Twelve spin-polarized electrons on Haldane's sphere at 2l = 24 with V₃ repulsion

N = 12 spin-polarized electrons share the 25 orbitals of one Landau level on a sphere, a finite shell with l = 12. That is one flux quantum above the value 2l = (7/3) N − 5 of Jain's ν = 3/7 state. With n_m the number of pairs of angular momentum 2l − m (m odd), and Haldane's pseudopotentials V_m as coefficients,
H = n₃.
Bound the ground-state energy E.

Bounds are rounded outwards (lower ones down, upper ones up). Gaps come from the printed numbers.

The 12 numbers n_m ≥ 0 sum to 66. Spread evenly over the pair states they give 9.46, the mean energy of all 5,200,300 states. The occupations 1110000000000111111111000 of the L_z orbitals give E ≤ 6.18. An unrestricted determinant (0.2 s) gives E ≤ 5.99. The best vector in 110,780 occupation states (22 s) gives E ≤ 4.80. Gaps to the best upper bound are given as shares of the 4.66 gained below that mean.

Minimizing ⟨H⟩ over mean n_m, under conditions that every state obeys, bounds E from below. The rank-k density multipole has the square G_k = 12 + 2 Σ R_k(m) n_m ≥ 0, where the 6j symbol in R_k(m) = 25(−1)^m{12 12 24−m; 12 12 k} makes it a polynomial in x = (24 − m)(25 − m)/312 − 1: R₁ = x, R₂ = (312 x² + x − 104)/207.
The G_k with k ≤ 20 leave the bound at the trivial 0. So does the full linear program, which leaves a gap of 103%.

For cubic O, O†O + OO† has no three-body part, so it constrains the n_m too. Its positivity for O = a†a†a† (T1: 31 blocks up to 4×4, 50 ms) gives 2.55 (gap 48%). Adding O = a†a†a (T2: 35 blocks up to 12×12, 0.2 s) gives 3.48 (gap 28%). In all, 3.48 ≤ E ≤ 4.80, with the lower bound from the run with T2, whose own certificate isn't printed.

The mean n_m for m ≤ 19 at each optimum, and the structure factor from all the unrounded n_m (uncertified):
m | x | spread evenly | linear program | + T1, T2 | best trial
1 | 0.77 | 10.34 | 10.81 | 9.09 | 9.59
3 | 0.48 | 9.46 | 0 | 3.49 | 4.80
5 | 0.22 | 8.58 | 14.45 | 14.08 | 11.27
7 | −0.02 | 7.70 | 3.88 | 6.56 | 6.66
9 | −0.23 | 6.82 | 19.16 | 10.27 | 9.37
11 | −0.42 | 5.94 | 0.45 | 6.73 | 7.38
13 | −0.58 | 5.06 | 5.92 | 2.98 | 4.90
15 | −0.71 | 4.18 | 5.96 | 4.33 | 4.68
17 | −0.82 | 3.30 | 0.24 | 3.79 | 3.53
19 | −0.90 | 2.42 | 0 | 1.80 | 1.95
G_k/12 for k = 1, …, 12, linear program: 0, 0.01, 1.19, 1.56, 0, 0.21, 0, 0.47, 0.26, 1.21, 2.54, 0.
+ T1, T2: 0.02, 0.12, 0.74, 1.28, 0.55, 0.38, 0.25, 0.34, 0.55, 1.49, 1.04, 0.56.
Best trial: 0.02, 0.20, 1.07, 0.80, 0.55, 0.42, 0.35, 0.37, 0.61, 1.13, 0.91, 0.60.

With the same H and other fluxes:
2l | E ≥ | E ≤
22 | 4.79 | 5.85
23 | 4.12 | 5.16
24 | 3.48 | 4.80
25 | 2.89 | 4.08
The cusp E(23) + E(25) − 2E(24) lies between −2.59 and 2.28, which leaves its sign open.